A ladder of bounds on the lowest ¹Σ⁺, ³Σ⁺ and ³Π levels of BH₃⁶⁺ (line, R = 2 bohr)

Two electrons move in the continuum around fixed nuclei: B, H(1), H(2) and H(3) lie on a line in that order, with spacing R, where R = 2. In atomic units Ĥ = h₁ + h₂ + 1/r₁₂, with h = −∇²/2 − 5/r_B − 1/r_H(1) − 1/r_H(2) − 1/r_H(3). Energies omit the nuclear repulsion, 2·1/2 + 5/2 + 1/4 + 5/4 + 5/6 ≈ 5.833. The point group is C∞v, of whose rotations about the z axis only multiples of 45° are used to sort the states. In each of the sectors ¹Σ⁺ (totally symmetric), ³Σ⁺ and ³Π (transforming like x), the levels are E₀ ≤ E₁ ≤ …, with each multiplet counted once. Enclose E₀.

Bounds are rounded outwards (lower ones and ρ down, upper ones up). Percentage gaps come from the printed numbers.

The simplest bound unites the centres. With the hydrogen-like g_A = −∇²/2 − 8/r_A, h = (5/8)g_B + (1/8)g_H(1) + (1/8)g_H(2) + (1/8)g_H(3), so dropping the repulsion and filling each g's shells gives at least −64 for singlets (1s²) and −40 for triplets (1s 2s). The states of h below −1.33 are counted by the eigenvalues above 1 of its Birman–Schwinger kernel. Expanding that in 2024 Sturmians, with a bound on the rest, shows that eigenvalue number 32 is at most 0.995, so there are only 31: 11×σ + 6×π + 3×δ + φ. Gaussian orbitals |i⟩ approximate those, and 3×π + 6×σ + δ more allow for correlation. Bounds on their residuals prove h ≥ Σ eᵢ|i⟩⟨i| − 1.33(1 − P), where P projects on all 45. These are the main ones used below, with their radius about the centre of charge, their mean inverse distance from each kind of centre (which shows where they sit) and their e:

orbital | √⟨r²⟩ | ⟨1/r_B⟩ | ⟨1/r_H(1)⟩ | ⟨1/r_H(2)⟩ | ⟨1/r_H(3)⟩ | e
1σ | 1.54 | 5.01 | 0.50 | 0.25 | 0.17 | −13.449
2σ | 1.22 | 1.14 | 0.83 | 0.32 | 0.19 | −4.353
1π | 1.79 | 1.26 | 0.49 | 0.25 | 0.17 | −4.021
3σ | 2.30 | 1.28 | 0.38 | 0.22 | 0.15 | −3.878
4σ | 1.6 | 0.62 | 1.17 | 0.58 | 0.27 | −3.138
5σ | 2.8 | 0.35 | 0.61 | 1.04 | 0.51 | −2.540
2π | 1.9 | 0.57 | 0.62 | 0.35 | 0.21 | −2.456
3π | 3.1 | 0.58 | 0.34 | 0.21 | 0.15 | −2.061
4π | 2.9 | 0.37 | 0.44 | 0.48 | 0.30 | −1.840

¹Σ⁺ has 17·18/2 (σ⊗σ) + 9·10/2 (π⊗π) + 4·5/2 (δ⊗δ) + 1·2/2 (φ⊗φ) = 209 configurations. ³Σ⁺ has 17·16/2 (σ⊗σ) + 9·8/2 (π⊗π) + 4·3/2 (δ⊗δ) = 178 configurations. ³Π has 17·9 (σ⊗π) + 9·4 (π⊗δ) + 4·1 (δ⊗φ) = 193 configurations. Without repulsion a configuration has its bare energy, the sum of its e. A state with an electron outside P is only known to lie above −13.449 − 1.33 = −14.779, a ceiling on every bound from these orbitals. Bazley's projection restores part of the repulsion: by Cauchy–Schwarz, 1/r₁₂ is at least the operator that is (Q r₁₂ Q)⁻¹ on a set Q of configurations and 0 elsewhere, so that replacement lowers every level.

Alone in Q, a configuration is lifted by 1/⟨r₁₂⟩, which is less than its true ⟨1/r₁₂⟩, while the others stay at their bare energies. The lowest few are:

sector | configuration | bare | ⟨r₁₂⟩ | bare + 1/⟨r₁₂⟩ | ⟨1/r₁₂⟩
¹Σ⁺ | (1σ)² | −13.449 − 13.449 = −26.898 | 0.4365 | −24.61 | 3.13
¹Σ⁺ | 1σ 2σ | −13.449 − 4.353 = −17.802 | 1.223 | −16.98 | 1.13
¹Σ⁺ | 1σ 3σ | −13.449 − 3.878 = −17.327 | 1.122 | −16.44 | 1.24
¹Σ⁺ | 1σ 4σ | −13.449 − 3.138 = −16.587 | 2.324 | −16.16 | 0.619
³Σ⁺ | 1σ 2σ | −13.449 − 4.353 = −17.802 | 1.256 | −17.01 | 0.972
³Σ⁺ | 1σ 3σ | −13.449 − 3.878 = −17.327 | 1.156 | −16.46 | 1.04
³Σ⁺ | 1σ 4σ | −13.449 − 3.138 = −16.587 | 2.335 | −16.16 | 0.565
³Σ⁺ | 1σ 5σ | −13.449 − 2.540 = −15.989 | 3.812 | −15.73 | 0.343
³Π | 1σ 1π | −13.449 − 4.021 = −17.470 | 1.069 | −16.53 | 1.14
³Π | 1σ 2π | −13.449 − 2.456 = −15.905 | 2.208 | −15.45 | 0.554
³Π | 1σ 3π | −13.449 − 2.061 = −15.510 | 2.257 | −15.07 | 0.561
³Π | 1σ 4π | −13.449 − 1.840 = −15.289 | 3.535 | −15.01 | 0.365

With Q made of all configurations of the lowest orbitals (41 s in all), each sector's first two levels are bounded as follows:

orbitals | size of Q in ¹Σ⁺ | E₀ ≥ | E₁ ≥ | size of Q in ³Σ⁺ | E₀ ≥ | E₁ ≥ | size of Q in ³Π | E₀ ≥ | E₁ ≥
1 | 1 | −24.608 | −17.802 | 0 | −17.802 | −17.327 | 0 | −17.470 | −15.905
2 | 3 | −24.583 | −17.327 | 1 | −17.327 | −17.006 | 0 | −17.470 | −15.905
4 | 4 | −24.578 | −17.327 | 1 | −17.327 | −17.006 | 2 | −16.533 | −15.905
5 | 7 | −24.541 | −16.969 | 3 | −17.006 | −16.587 | 3 | −16.530 | −15.905
7 | 16 | −24.532 | −16.942 | 10 | −16.983 | −16.452 | 5 | −16.529 | −15.905
12 | 25 | −24.525 | −16.931 | 16 | −16.973 | −16.450 | 14 | −16.517 | −15.510
18 | 47 | −24.514 | −16.926 | 34 | −16.970 | −16.425 | 36 | −16.495 | −15.428
31 | 94 | −24.510 | −16.922 | 73 | −16.966 | −16.423 | 87 | −16.490 | −15.419
38 | 148 | −24.439 | −16.894 | 122 | −16.947 | −16.388 | 139 | −16.456 | −15.406
45 | 209 | −24.116 | −16.854 | 178 | −16.926 | −16.356 | 193 | −16.420 | −15.400

For a normalized ψ of K symmetrized correlated Gaussians, λ = ⟨Ĥ⟩ is an upper bound and r = (Ĥ − λ)ψ is the residual. If λ < ρ ≤ E₁, then (Ĥ − E₀)(Ĥ − ρ) ≥ 0, which gives Temple's E₀ ≥ λ − ‖r‖²/(ρ − λ). Even with half its kinetic energy, h is certified to stay above −30. So with T the electrons' kinetic energy and any s > 0, Ĥ + c ≥ (T + s)/2 for c = 60 + s/2. Dividing the product by Ĥ + c discounts the residual's short wavelengths, and gives the weighted bound E₀ ≥ λ − μ(ρ + c)/(ρ − λ) for a certified μ ≥ 2⟨r|(T + s)⁻¹|r⟩. Both norms are rounded up far enough to cover the rounding of λ.

¹Σ⁺ has ρ = −16.854, s = 20 and c = 70:

K | λ | ‖r‖² | μ | Temple's bound | weighted bound | seconds
2 | −23.339 | 299 | 1.10 | −69.5 | −32.354 | 0.07
4 | −23.732 | 207 | 0.292 | −53.9 | −25.989 | 0.1
8 | −23.852 | 97.7 | 0.0328 | −37.9 | −24.102 | 0.3
16 | −23.8645 | 32.1 | 0.00230 | −28.45 | −23.8820 | 0.7
32 | −23.86544 | 12.3 | 0.000141 | −25.62 | −23.86651 | 1.6
64 | −23.8654935 | 3.94 | 5.30×10⁻⁶ | −24.428 | −23.8655337 | 4.4
128 | −23.86549512 | 2.91 | 9.15×10⁻⁷ | −24.281 | −23.86550206 | 14

In the last row ρ − λ = 7.01149512, so the weighted bound subtracts 9.15×10⁻⁷·53.146/7.01149512 ≤ 0.00000694.

³Σ⁺ has ρ = −16.356, s = 20 and c = 70:

K | λ | ‖r‖² | μ | Temple's bound | weighted bound | seconds
4 | −16.748 | 87.0 | 0.0811 | −238.7 | −27.847 | 0.1
8 | −16.823 | 86.4 | 0.0877 | −201.9 | −26.898 | 0.3
16 | −16.870 | 48.0 | 0.0232 | −110.3 | −19.292 | 1
32 | −16.883 | 18.2 | 0.00414 | −51.5 | −17.305 | 1.7
64 | −16.8859 | 8.21 | 0.000396 | −32.4 | −16.9260 | 4.3
128 | −16.88607 | 4.09 | 4.48×10⁻⁵ | −24.61 | −16.89061 | 13
256 | −16.886091 | 2.78 | 6.60×10⁻⁶ | −22.14 | −16.886759 | 46

In the last row ρ − λ = 0.530091, so the weighted bound subtracts 6.60×10⁻⁶·53.644/0.530091 ≤ 0.000668.

³Π has ρ = −15.4, s = 20 and c = 70 (its Gaussians also reach ³Φ, which Bazley's bound puts above −14.779):

K | λ | ‖r‖² | μ | Temple's bound | weighted bound | seconds
2 | −15.846 | 177 | 0.795 | −412.8 | −113.172 | 0.09
4 | −16.238 | 128 | 0.231 | −169.0 | −31.289 | 0.2
8 | −16.356 | 72.5 | 0.0404 | −92.2 | −18.664 | 0.5
16 | −16.374 | 32.2 | 0.00631 | −49.5 | −16.728 | 1.1
32 | −16.3774 | 11.2 | 0.000600 | −27.9 | −16.4110 | 2.7
64 | −16.37765 | 5.43 | 0.000102 | −21.94 | −16.38335 | 7.8
128 | −16.37769 | 2.69 | 2.81×10⁻⁵ | −19.13 | −16.37926 | 23

In the last row ρ − λ = 0.97769, so the weighted bound subtracts 2.81×10⁻⁵·54.6/0.97769 ≤ 0.00157.

Here are the lower bounds together. In brackets is each one's gap to the best upper bound, relative to the ionization energy (the ion's ground energy, from a separate trial function, less this level's upper bound: −13.417 + 23.865 = 10.448 for ¹Σ⁺, −13.417 + 16.886 = 3.469 for ³Σ⁺, −13.417 + 16.377 = 2.960 for ³Π).

method | ¹Σ⁺ | ³Σ⁺ | ³Π
united centres | −64 (384%) | −40 (666%) | −40 (798%)
bare | −26.898 (29%) | −17.802 (26%) | −17.470 (37%)
Bazley, one configuration | −24.608 (7.1%) | −17.327 (13%) | −16.535 (5.3%)
Bazley, 45 orbitals | −24.116 (2.4%) | −16.926 (1.2%) | −16.420 (1.4%)
Temple | −24.281 (4.0%) | −22.14 (151%) | −19.13 (93%)
weighted | −23.86550206 (0.000066%) | −16.886759 (0.019%) | −16.37926 (0.053%)
E₀ ∈ | [−23.86550206, −23.86549512] | [−16.886759, −16.886091] | [−16.37926, −16.37769]

³Σ⁺ − ¹Σ⁺ is in [6.97873612, 6.97941106], and the first row whose bound on ³Σ⁺ proves that order is "bare". ³Π − ¹Σ⁺ is in [7.48623512, 7.48781206], and the first row whose bound on ³Π proves that order is "bare". Adding at least 5.833 for the centres puts ¹Σ⁺ above −18.033, at least 3.939 above separated ground-state B³⁺ + H⁺ + H⁺ + H⁺ (at most −(5 − 5/16)² ≤ −21.972, by a screened 1s² trial function). Adding at least 5.833 for the centres puts ³Σ⁺ above −11.054, at least 1.946 above separated ground-state B⁴⁺ + H + H⁺ + H⁺ (−25/2 − 1/2 = −13). The lowest triplet is ³Σ⁺, as the same methods give ³Π ≥ −16.37926, ³Δ ≥ −15.117 and at least −14.779 in every other sector. The last trial functions have these means, which are not bounds (Σ runs over the electrons, and equivalent centres are averaged):

state | kinetic energy | r₁₂ | 1/r₁₂ | Σ1/r_B | Σ1/r_H(1) | Σ1/r_H(2) | Σ1/r_H(3)
¹Σ⁺ | 22.027 | 0.483 | 2.814 | 9.374 | 1.002 | 0.500 | 0.334
³Σ⁺ | 14.245 | 1.53 | 0.792 | 5.894 | 1.475 | 0.606 | 0.373
³Π | 14.625 | 1.25 | 0.977 | 6.030 | 0.988 | 0.504 | 0.336